Order of two Bloch levels at X in an orthorhombic lattice with space group P222₁

A particle in the infinite continuum has H = −∇² + V, with

V = 0.4 C₁ − 0.3 C₂ + 0.3 C₃ − 0.3 C₄
C₁ = cos y
C₂ = cos x cos y
C₃ = sin y sin z
C₄ = sin x cos y cos z

The coordinates are the phases bᵢ·r of the cell's reciprocal basis, so ∇² = ∂x² + 0.75∂y² + 1.25∂z², with energies in units of ħ²b₁²/2m. Reciprocal vectors G = (h, j, l) have integer entries, and |G|² = h² + 0.75j² + 1.25l².

At Bloch vector k = (1/2, 0, 0), sector A is even under (x, y, z) → (−x, −y, z + π) and (−x, y, −z + π). Sector B is odd under (−x, −y, z + π) and (−x, y, −z + π). Bound their lowest levels, E_A and E_B, and Δ = E_B − E_A.

Bounds are rounded outwards (lower ones down, upper ones up). Percentages and bounds on Δ come from the printed numbers.

Term by term V ≥ −(0.4×1 + 0.3×1 + 0.3×1 + 0.3×1) = −1.3, and subdividing the cell proves V ≥ v = −0.825.

Sector A has symmetrized waves of kinetic energy 0.25, 1, 1.5, …, of which 14 are needed.

function | kinetic energy t | mean square
f₁ = cos(x/2) | 0.25 | 1/2
f₂ = cos(x/2) cos y | 1 | 1/4
f₃ = sin(x/2) cos z | 1.5 | 1/4
f₄ = cos(3x/2) | 2.25 | 1/2
f₅ = cos(x/2) sin y sin z | 2.25 | 1/8
f₆ = sin(x/2) cos y cos z | 2.25 | 1/8
f₇ = cos(3x/2) cos y | 3 | 1/4
f₈ = cos(x/2) cos 2y | 3.25 | 1/4
f₉ = sin(3x/2) cos z | 3.5 | 1/4
f₁₀ = sin(3x/2) cos y cos z | 4.25 | 1/8
f₁₁ = cos(x/2) sin 2y sin z | 4.5 | 1/8
f₁₂ = sin(x/2) cos 2y cos z | 4.5 | 1/8
f₁₃ = cos(3x/2) cos 2y | 5.25 | 1/4
f₁₄ = sin(3x/2) cos 2y cos z | 6.5 | 1/8

C₁f₁ = f₂
C₂f₁ = (1/2) f₂ + (1/2) f₇
C₃f₁ = f₅
C₄f₁ = (1/2) f₆ + (1/2) f₁₀
Vf₁ = 0.25 f₂ + 0.3 f₅ − 0.15 f₆ − 0.15 f₇ − 0.15 f₁₀
C₁f₂ = (1/2) f₁ + (1/2) f₈
C₂f₂ = (1/4) f₁ + (1/4) f₄ + (1/4) f₈ + (1/4) f₁₃
C₃f₂ = (1/2) f₁₁
C₄f₂ = (1/4) f₃ + (1/4) f₉ + (1/4) f₁₂ + (1/4) f₁₄
Vf₂ = 0.125 f₁ − 0.075 f₃ − 0.075 f₄ + 0.125 f₈ − 0.075 f₉ + 0.15 f₁₁ − 0.075 f₁₂ − 0.075 f₁₃ − 0.075 f₁₄

So f₁ has energy θ = 0.25, and squared couplings (after normalization) w₂ = 0.25²/2 = 0.03125, w₅ = 0.3²/4 = 0.0225, w₆ = 0.15²/4 = 0.005625, w₇ = 0.15²/2 = 0.01125 and w₁₀ = 0.15²/4 = 0.005625. Orthogonal to f₁ and f₂, H ≥ t + v ≥ 1.5 − 0.825 = 0.675. So E = 0.18 is a lower bound if the Schur complement of H − E on f₁ and f₂ is nonnegative. Each other function lowers that by at most the product of its couplings over t + v − E, which leaves 1/2 × [[a, b], [b, c]], with
a = 0.07 − 0.028125/1.245 − 0.01125/1.995 − 0.005625/3.245 ≥ 0.04
c = 0.41 − 0.0028125/0.495 − 0.005625/1.245 − 0.0078125/2.245 − 0.0028125/2.495 − (9/1280)/3.495 − 0.0028125/4.245 − (9/6400)/5.495 ≥ 0.3922
b = 0.125
As a > 0 and ac ≥ b², E_A ≥ 0.18. From above, f₁ + u f₂ has energy (0.25 + 0.25 u + 0.5 u²)/(1 + 0.5 u²), and u = −0.32 gives E_A ≤ 0.211.

Sector B starts at t = 0.25, 1, 1.5, …, of which 14 are needed.

function | t | mean square
g₁ = sin(x/2) | 0.25 | 1/2
g₂ = sin(x/2) cos y | 1 | 1/4
g₃ = cos(x/2) cos z | 1.5 | 1/4
g₄ = sin(3x/2) | 2.25 | 1/2
g₅ = cos(x/2) cos y cos z | 2.25 | 1/8
g₆ = sin(x/2) sin y sin z | 2.25 | 1/8
g₇ = sin(3x/2) cos y | 3 | 1/4
g₈ = sin(x/2) cos 2y | 3.25 | 1/4
g₉ = cos(3x/2) cos z | 3.5 | 1/4
g₁₀ = cos(3x/2) cos y cos z | 4.25 | 1/8
g₁₁ = cos(x/2) cos 2y cos z | 4.5 | 1/8
g₁₂ = sin(x/2) sin 2y sin z | 4.5 | 1/8
g₁₃ = sin(3x/2) cos 2y | 5.25 | 1/4
g₁₄ = cos(3x/2) cos 2y cos z | 6.5 | 1/8

C₁g₁ = g₂
C₂g₁ = −(1/2) g₂ + (1/2) g₇
C₃g₁ = g₆
C₄g₁ = (1/2) g₅ − (1/2) g₁₀
Vg₁ = 0.55 g₂ − 0.15 g₅ + 0.3 g₆ − 0.15 g₇ + 0.15 g₁₀
C₁g₂ = (1/2) g₁ + (1/2) g₈
C₂g₂ = −(1/4) g₁ + (1/4) g₄ − (1/4) g₈ + (1/4) g₁₃
C₃g₂ = (1/2) g₁₂
C₄g₂ = (1/4) g₃ − (1/4) g₉ + (1/4) g₁₁ − (1/4) g₁₄
Vg₂ = 0.275 g₁ − 0.075 g₃ − 0.075 g₄ + 0.275 g₈ + 0.075 g₉ − 0.075 g₁₁ + 0.15 g₁₂ − 0.075 g₁₃ + 0.075 g₁₄

Here θ = 0.25, and w₂ = 0.55²/2 = 0.15125, w₅ = 0.15²/4 = 0.005625, w₆ = 0.3²/4 = 0.0225, w₇ = 0.15²/2 = 0.01125 and w₁₀ = 0.15²/4 = 0.005625. Keeping g₁ and g₂, with E = 0.052 below 1.5 − 0.825:
a = 0.198 − 0.028125/1.373 − 0.01125/2.123 − 0.005625/3.373 ≥ 0.1705
c = 0.474 − 0.0028125/0.623 − 0.005625/1.373 − 0.0378125/2.373 − 0.0028125/2.623 − (9/1280)/3.623 − 0.0028125/4.373 − (9/6400)/5.623 ≥ 0.4455
b = 0.275
As a > 0 and ac ≥ b², E_B ≥ 0.052. From above, g₁ + u g₂ has energy (0.25 + 0.55 u + 0.5 u²)/(1 + 0.5 u²), and u = −0.6 gives E_B ≤ 0.085.

So far −0.159 ≤ Δ ≤ −0.095, which already puts B lower. Now let P project on a sector's n functions of least kinetic energy, listed above or not. Ritz's upper bound ignores the rest. Schur's lower bound keeps the couplings to them, but lowers V to −0.825 among them. Aronszajn's lowers W = V + 0.825 ≥ 0 to WP(PWP)⁻¹PW, and also bounds the second level, which Temple's inequality needs.

sector | n | Ritz (upper) | Schur | Aronszajn | Temple | (upper − best lower)/splitting | time
A | 1 | 0.25 | 0.02 | 0.04 | −0.33 | 164% | 4 ms
A | 3 | 0.211 | 0.179 | 0.181 | 0.150 | 23% | 5 ms
A | 7 | 0.1921 | 0.1894 | 0.1895 | 0.1816 | 2.0% | 5 ms
A | 17 | 0.190010 | 0.189939 | 0.189940 | 0.189477 | 0.055% | 7 ms
A | 38 | 0.1899492 | 0.1899474 | 0.1899474 | 0.1899287 | 0.0014% | 10 ms
B | 1 | 0.25 | −0.19 | −0.10 | −0.24 | 274% | 4 ms
B | 3 | 0.085 | 0.053 | 0.055 | 0.026 | 23% | 5 ms
B | 7 | 0.0688 | 0.0605 | 0.0611 | 0.0463 | 6.0% | 4 ms
B | 17 | 0.06240 | 0.06220 | 0.06221 | 0.06132 | 0.15% | 5 ms
B | 38 | 0.0622328 | 0.0622309 | 0.0622309 | 0.0622143 | 0.0015% | 7 ms

Hence −0.1277183 ≤ Δ ≤ −0.1277146, and B is lower. Among all the levels at this k (uncertified), E_A is band 2 and E_B is band 1.

First-order perturbation theory gives Δ = 0, missing the splitting. Second order gives 0.25 − 0.03125/0.75 − 0.028125/2 − 0.01125/2.75 − 0.005625/4 ≈ 0.18877 for A, which is provably too low, by about 0.92% of |Δ|. For B it gives 0.25 − 0.15125/0.75 − 0.028125/2 − 0.01125/2.75 − 0.005625/4 ≈ 0.02877, which is provably too low, by about 26% of |Δ|.

Against E_B ≈ 0.06223, at n = 7 the Ritz value, 0.06875, is 0.00652 too high and the Schur bound, 0.06053, is 0.00170 too low. The omitted part of the state has mean kinetic energy 3.7 and mean potential −0.15 (uncertified), where the bound assumes −0.825. Giving every omitted function the least of their kinetic energies, 3.25, makes the Schur bound 0.05881, which multiplies its error by 2.0. Using the floor −1.3 instead makes the Schur bound 0.05873, which multiplies its error by 2.1.